The 1sσ level of ArH¹⁸⁺ at R = 0.3 bohr

An electron in ℝ³ has H = −½Δ − 18/r_A − 1/r_B in atomic units, with A and B fixed 0.3 apart. In ξ = (r_A+r_B)/0.3 and η = (r_B−r_A)/0.3, 1sσ has axial angular momentum m = 0, no node in ξ and no node in η. We enclose the 1sσ eigenvalue E.

Bounds are rounded outwards (lower ones down, upper ones up). Gaps and percentages come from the printed numbers, unless stated otherwise.

At R = 0 the level is the 1s state of charge 19, at −361/2. At large R, 1sσ becomes A's n = 1 parabolic state with n₁ = 0, n₂ = 0, at −162. The multipole series −162 − 1/R estimates −165.3333, without proof.

With E = −(200/9)p², 2r_Ar_B(H−E) splits into
X = −∂(ξ²−1)∂ + p²(ξ²−1) − 5.7ξ on ξ > 1 and Y = −∂(1−η²)∂ + p²(1−η²) − 5.1η on |η| < 1.
Let α be X's lowest eigenvalue, and β Y's lowest. Both grow with p, and they cancel at the p of 1sσ. So any p and λ with α ≥ λ ≥ −β prove E ≥ −(200/9)p², and the reverse inequalities prove the reverse.

For a lower bound take p = 2.74 and λ = −0.28, and put ν = 5.7/2p = 285/274 and x = 5.48(ξ−1). Expand in Laguerre functions, f = e^(−x/2) Σ cₖLₖ(x). X is the diagonal 10.96(k+1/2) − ν(ν−1) − 5.7, plus D†D with D = x d/dx + x/2 − 11/274. D†D is a sum of squares that link neighbouring k. Dropping the squares that reach k ≥ 2 can only lower X + 0.28. It leaves a diagonal tail ≥ 21.9 and this form, exact in the proof and rounded here:
0.01824c₀² + 10.98c₁² + (0.04015c₀ + c₁)².
Gaussian elimination, here and below on the exact form, gives the pivots 0.0199 (c₀), 11.9 (c₁). Each negative one counts an eigenvalue under λ, and with no negative pivot, α ≥ −0.28.

On series Σ (2l+1)uₗPₗ(η) of Legendre polynomials, Y − 0.28 has the form Σ [(2l+1)(l²+l−5.38)uₗ² + 5.1(l+1)(uₗ−uₗ₊₁)² + 7.5076(l+1)(l+2)(uₗ−uₗ₊₂)²/(2l+3)]. Dropping the squares that reach l ≥ 6 leaves a tail ≥ 36.62 and this symmetric 6×6 band matrix:
l | diagonal | to l+1 | to l+2 | pivot
0 | 4.725 | −5.1 | −5.005 | 4.73
1 | 14.17 | −10.2 | −9.009 | 8.66
2 | 46.48 | −15.3 | −12.87 | 13.1
3 | 107.7 | −20.4 | −16.68 | 22.4
4 | 190.4 | −25.5 | – | 59.6
5 | 313.0 | – | – | 232
With no negative pivot, β ≥ 0.28 and E ≥ −(200/9)(2.74)² ≥ −166.9.

For an upper bound keep every square, but set the coefficients with k ≥ 2 or l ≥ 6 to zero, which can only raise α and β. At p = 2.72, λ = −0.3 and ν = 285/272, X + 0.3 gives
−0.01008c₀² + 10.87c₁² + (0.04779c₀ + c₁)² + (−0.9522c₁)²,
which is about −0.0078 at (c₀, c₁) = (1, 0), so α < −0.3. Y − 0.3 gives Σ [(2l+1)(l²+l−5.4)uₗ² + 5.1(l+1)(uₗ−uₗ₊₁)² + 7.3984(l+1)(l+2)(uₗ−uₗ₊₂)²/(2l+3)], which is about −2.3 at (u₀, u₁, u₂, u₃, u₄, u₅) = (26, 17, 8, 3, 1, 0). So β < 0.3 and E < −164.4.

Keeping N Laguerre and L Legendre terms, and tuning p, gives these bounds on E. The spreads are the distances between the two bounds on α, and on β, at the true p.
N | L | α spread | β spread | lower | upper | gap/(−E) | time
0 | 0 | – | – | −619 | none | – | 5 ms
2 | 2 | 1×10⁻⁵ | 6 | −457 | −127 | 200% | 7 ms
2 | 4 | 1×10⁻⁵ | 0.7 | −189 | −163 | 16% | 6 ms
2 | 6 | 1×10⁻⁵ | 0.008 | −165.56 | −165.32 | 0.15% | 7 ms
2 | 8 | 1×10⁻⁵ | 2×10⁻⁵ | −165.33684 | −165.33585 | 0.00060% | 8 ms
3 | 10 | 2×10⁻⁷ | 2×10⁻⁸ | −165.3359284 | −165.3359209 | 4.5×10⁻⁶% | 7 ms
The first row, with no squares, solves 2p + 2.85/p − 8.1225/p² = 10.8. With long cuts but one whole group of squares omitted, the bound is −344 without p²(1−η²) (108% too low), −203 without 5.1(1−η) (23% too low) and −165.392 without D†D (0.034% too low). The estimate −165.3333 was 0.0016% too high.

Uncertified, the eigenfunctions of X and Y for 1sσ have ⟨ξ⟩ = 1.185, ⟨ξ²⟩ = 1.437, ⟨η⟩ = 0.814 and ⟨η²⟩ = 0.697. So ⟨1/r_A⟩ = (20/3)(1.185 + 0.814)/(1.437 − 0.697) = 18.0, ⟨1/r_B⟩ = (20/3)(1.185 − 0.814)/(1.437 − 0.697) = 3.34. Their unrounded values give ⟨−½Δ⟩ = 162 and, by the virial theorem, dE/dR = 11.

Changing the number of ξ nodes from 0, cuts that reach a gap of 0.01% before rounding give:
level | ξ, η nodes | p | N | L | E
1sσ | 0, 0 | 2.7 | 2 | 7 | [−165.35, −165.33]
2sσ | 1, 0 | 1.4 | 3 | 6 | [−42.555, −42.553]
3sσ | 2, 0 | 0.93 | 4 | 6 | [−19.230, −19.228]
4sσ | 3, 0 | 0.70 | 7 | 5 | [−10.922, −10.920]
5sσ | 4, 0 | 0.56 | 13 | 5 | [−7.0326, −7.0324]
Written as −361/(2(n−δ)²), their midpoints have the quantum defects δ ≈ −0.045, −0.060, −0.064, −0.065 and −0.066.